Zero-range trimers of one atom each of ¹⁷⁴Yb, ⁸⁸Sr and ⁴¹K

One atom each of ¹⁷⁴Yb, ⁸⁸Sr and ⁴¹K are at rest in the continuum, with orbital angular momentum L = 0. Units are such that ħ²/2m = 41/174, 41/88 and 1. The ¹⁷⁴Yb–⁸⁸Sr, ¹⁷⁴Yb–⁴¹K and ⁸⁸Sr–⁴¹K pairs have zero-range s-wave forces, which act only while the third particle's wave number q is below Λ = 1. The scattering length is a₁ = −30, −200, −1000, ∞, 5000, 300 or 40 for the first, with a₂ = −50 and a₃ = 30. Enclose the trimers' energies E = −B.

Bounds and ranges are rounded outwards (lower ends down, upper ends up), with λ and each entry of Schur's maximum rounded up. Percentage excesses come from the printed bounds.

Counting levels. Below the dimer threshold, the number of levels under −B equals the number of eigenvalues above 1 of the Skorniakov–Ter-Martirosian kernel K(q, q′) on 0 < q < Λ (Birman–Schwinger). With k = ħ²/2m, a pair ij and its spectator l have kinetic energy κp² + νq², where κ = kᵢ + kⱼ and ν = kₗ + kᵢkⱼ/κ, and d(q) is the pair's inverse scattering amplitude. Passing a particle k from a pair κ to a pair κ′ contributes w/(π sin φ) times the Legendre function Q₀(z) = artanh(1/z), where sin φ = k/√(κκ′) and w counts the exchanges:
¹⁷⁴Yb–⁸⁸Sr has κ ≈ 0.7015 and ν ≈ 1.156, so d₁(q) = √(1.648q² + 1.425B) − 1/a₁;
¹⁷⁴Yb–⁴¹K has κ = 215/174 and ν ≈ 0.6566, so d₂(q) = √(0.5314q² + 0.8093B) − 1/a₂;
⁸⁸Sr–⁴¹K has κ = 129/88 and ν ≈ 0.5535, so d₃(q) = √(0.3776q² + (88/129)B) − 1/a₃;
w = 1 and sin φ ≈ 0.2531 give K₁₂ ≈ 1.258 Q₀[((215/174)q² + 0.7015q′² + B)/((41/87)qq′)]/√(d₁(q) d₂(q′));
w = 1 and sin φ ≈ 0.4594 give K₁₃ ≈ 0.6928 Q₀[((129/88)q² + 0.7015q′² + B)/((41/44)qq′)]/√(d₁(q) d₃(q′));
w = 1 and sin φ ≈ 0.7430 give K₂₃ ≈ 0.4284 Q₀[((129/88)q² + (215/174)q′² + B)/(2qq′)]/√(d₂(q) d₃(q′)).
K is symmetric, and its other blocks vanish. These decimals are rounded, and everything is calculated from the unrounded κ, ν and sin φ.

Scale invariance. At B = 1/a = 0 and without the cut-off, each block multiplies q^(is − 1/2) by 2w sinh(φs)/[s sin 2φ cosh(πs/2)], with q measured in units of √κ. At s = 0 these form the matrix [0, 1.0450, 1.1698; 1.0450, 0, 1.6843; 1.1698, 1.6843, 0], whose top eigenvalue is at most λ = 2.621. It falls to 1 at s₀ ∈ [1.08568, 1.08569], so when every a is infinite there is an Efimov tower, with energy ratios tending to exp(2π/s₀) ≈ 326.1. Since Q₀ is positive and falls as B grows, Schur's test rules out levels below −B if d(q) ≥ λq√(ν/κ) for all q < Λ. Take a₁ = ∞, where the threshold is at B ≈ 0.001629. The worst q is Λ, so B ≤ max of κ(λΛ√(ν/κ) + 1/a)² − νΛ², that is of 6.79, 3.77 and 3.41.

Sharper tests. A trace of K² or K⁴ below 1 also excludes levels. For two-sided bounds, K is interpolated at n Gauss points on each of about 6 panels (more at shallower depths). Analyticity bounds the error in the Hilbert–Schmidt norm by a δ ∝ 3⁻ⁿ, and no eigenvalue moves by more. For the lowest level:
test | B ≥ | B ≤ | its excess over the best lower bound | time
Schur's test | – | 6.79 | 14133% | <0.01 s
tr K² < 1 | – | 0.0972 | 104% | 0.1 s
tr K⁴ < 1 | – | 0.0560 | 17% | 0.1 s
n = 7, δ ≈ 0.086 | 0.031 | 0.071 | 49% | 0.2 s
n = 10, δ ≈ 0.0032 | 0.0470 | 0.0485 | 1.7% | 0.2 s
n = 14, δ ≈ 3.9×10⁻⁵ | 0.047699 | 0.047717 | 0.020% | 0.3 s
n = 19, δ ≈ 1.6×10⁻⁷ | 0.04770767 | 0.04770784 | 0.00036% | 0.4 s
At that level K's largest eigenvalues in size are about 1.000, −0.659, −0.343, 0.184 and −0.133; all but the 1 are slack in the traces. The leading eigenvector is 26% ¹⁷⁴Yb–⁸⁸Sr, 36% ¹⁷⁴Yb–⁴¹K and 38% ⁸⁸Sr–⁴¹K. As the depth below threshold shrinks, the three highest eigenvalues rise (uncertified; the trace runs over all, unrounded):
depth | first | second | third | tr K²
5 | 0.0338 | 0.00013 | 9.8×10⁻⁷ | 0.001775
0.5 | 0.3377 | 0.0177 | 0.00134 | 0.1770
0.05 | 0.9778 | 0.1753 | 0.0347 | 1.535
0.005 | 1.503 | 0.4716 | 0.1433 | 3.915
0.0005 | 1.804 | 0.7171 | 0.2583 | 6.089
5×10⁻⁶ | 1.974 | 0.8612 | 0.3260 | 7.670
5×10⁻⁸ | 1.992 | 0.8763 | 0.3327 | 7.859

The spectrum, with n = 19 (14 for the last column) and up to five levels. Depths are measured from the threshold.
a₁ | threshold B | depths of the levels | any other is shallower than
−30 | 0.001629 | [0.04348, 0.04349] | 2×10⁻⁷
−200 | 0.001629 | [0.04567, 0.04568] | 2×10⁻⁷
−1000 | 0.001629 | [0.04599, 0.04600] | 2×10⁻⁷
∞ | 0.001629 | [0.04607, 0.04608] | 2×10⁻⁷
5000 | 0.001629 | [0.04609, 0.04610] | 2×10⁻⁷
300 | 0.001629 | [0.04635, 0.04636] | 2×10⁻⁷
40 | 0.001629 | [0.04821, 0.04822] | 2×10⁻⁷